The third heavy-hole miniband of a GaAs/AlGaAs superlattice with five layers in 8.2 nm

At zero in-plane momentum, a heavy hole's envelope u(z) has H = −(d/dz) p (d/dz) + V, with p = (38.1/m) meV nm² for a relative mass m. These model layers repeat without end:

layer | material | d (nm) | V (meV) | m
1 | Al0.4Ga0.6As | 1.5 | 200 | 0.39
2 | GaAs | 2 | 0 | 0.35
3 | Al0.4Ga0.6As | 1.2 | 200 | 0.39
4 | GaAs | 2 | 0 | 0.35
5 | Al0.1Ga0.9As | 1.5 | 50 | 0.36

Enclose miniband 3 for all Bloch vectors, in meV.

All bounds are rounded outwards (lower ones down, upper ones up). Widths, gaps and percentages come from the printed bounds.

A free (Neumann) cut lets u jump, so it can only lower the levels. A hard (Dirichlet) one forces u = 0, and can only raise them. Neither leaves any dependence on the Bloch vector. Cutting all five interfaces leaves boxes with levels V + p(jπ/d)², from j = 0 if free and j = 1 if hard. Here p ≈ 97.69, 108.86, 97.69, 108.86, 105.83 and pπ²/d² ≈ 428.5, 268.6, 669.6, 268.6, 464.2. Rounded outwards, the free levels start 0, 0, 50, 200 and the hard ones 269, 269, 515, 629.

Cutting through the middles of layers 1 and 3 leaves two wells.

between layers | lowest free levels ≥ | lowest hard levels ≤
1 and 3 | 61.7, 227.8 | 107.4, 423.6
3 and 1 | 48.2, 148.7, 285.2 | 66.4, 220.2, 451.6

Sorted, these put miniband 3 in [148.7, 220.2] and miniband 4 above 227.8, which proves a gap between them.

Each level is certified by a count. A layer's solution with end values u and w gives ⟨H − E⟩ = a(u² + w²) − 2buw, where q = √(|E − V|/p), a = pq cot qd and b = pq/sin qd (hyperbolic if E < V). Adding these forms gives an exact Schur complement, a cyclic matrix in which neighbouring interfaces couple by −b (the last by +b if u is antiperiodic). So the levels below E number Σ ⌊qd/π⌋, over layers with E > V, plus that matrix's negative pivots (Wittrick–Williams).

By Floquet theory the bottom of miniband 3 is the third periodic level. At E = 167.2, with p and q unrounded in the later columns:

layer | E − V | q | qd | a | b
1 | −32.8 | 0.5794 | 0.869 | 80.758 | 57.597
2 | 167.2 | 1.2393 | 2.479 | −172.788 | 219.218
3 | −32.8 | 0.5794 | 0.695 | 94.126 | 75.202
4 | 167.2 | 1.2393 | 2.479 | −172.788 | 219.218
5 | 117.2 | 1.0523 | 1.578 | −0.858 | 111.375

From the interface before layer 1, the diagonal is 79.900, −92.030, −78.662, −78.662, −173.646 and the corner entry −111.375. These rounded entries have pivots 79.9, −134, 281, −98.8, 0.25, of the same signs as the exact ones, so the count is 0 + 2 = 2 and the bottom is above 167.2.

The top of miniband 3 is the third antiperiodic level. At E = 190.4:

layer | E − V | q | qd | a | b
1 | −9.6 | 0.3135 | 0.470 | 69.86 | 62.79
2 | 190.4 | 1.3225 | 2.645 | −265.71 | 302.21
3 | −9.6 | 0.3135 | 0.376 | 85.21 | 79.52
4 | 190.4 | 1.3225 | 2.645 | −265.71 | 302.21
5 | 140.4 | 1.1518 | 1.728 | −19.28 | 123.41

From the interface before layer 1, the diagonal is 50.58, −195.85, −180.50, −180.50, −284.99 and the corner entry 123.41. These rounded entries have pivots 50.6, −274, 153, −222, −1.3, of the same signs as the exact ones, so the count is 0 + 3 = 3 and the top is below 190.4.

Bisecting on the same count gives the levels for each choice of cut:

cut at | bottom ≥ | top ≤ | excess over the last row's width | time
every interface | 50 | 515 | 1912% | –
every barrier | 148.7 | 220.2 | 209% | 0.3 s
middle of layer 1 only | 160.9 | 197.2 | 57% | 75 ms on average
middle of layer 2 only | 88 | 255 | 623% | –
middle of layer 3 only | 161.4 | 197.4 | 56% | –
middle of layer 4 only | 100 | 246 | 532% | –
middle of layer 5 only | 144 | 255 | 380% | –
no cut | 167.21 | 190.32 | – | 59 ms

The free cut in layer 1 loses about 6.3 at the bottom. Adding γu² just after it and subtracting γu² just before it changes nothing in the uncut crystal, but makes the bound 165.53 at γ = −25, 167.21 at γ = −50 and 155.54 at γ = −100 meV nm. These γ are chosen from the uncut crystal's edge state, as about half, once and twice its p(du/dz)/u ≈ −50.1 there.

With no cut, the bottom is also at most 167.22 and the top at least 190.31, so the width lies in [23.09, 23.11]. Miniband 2 ends in [88.16, 88.17], so the gap below lies in [79.04, 79.06]. Miniband 4 starts in [254.54, 254.55], so the gap above lies in [64.22, 64.24].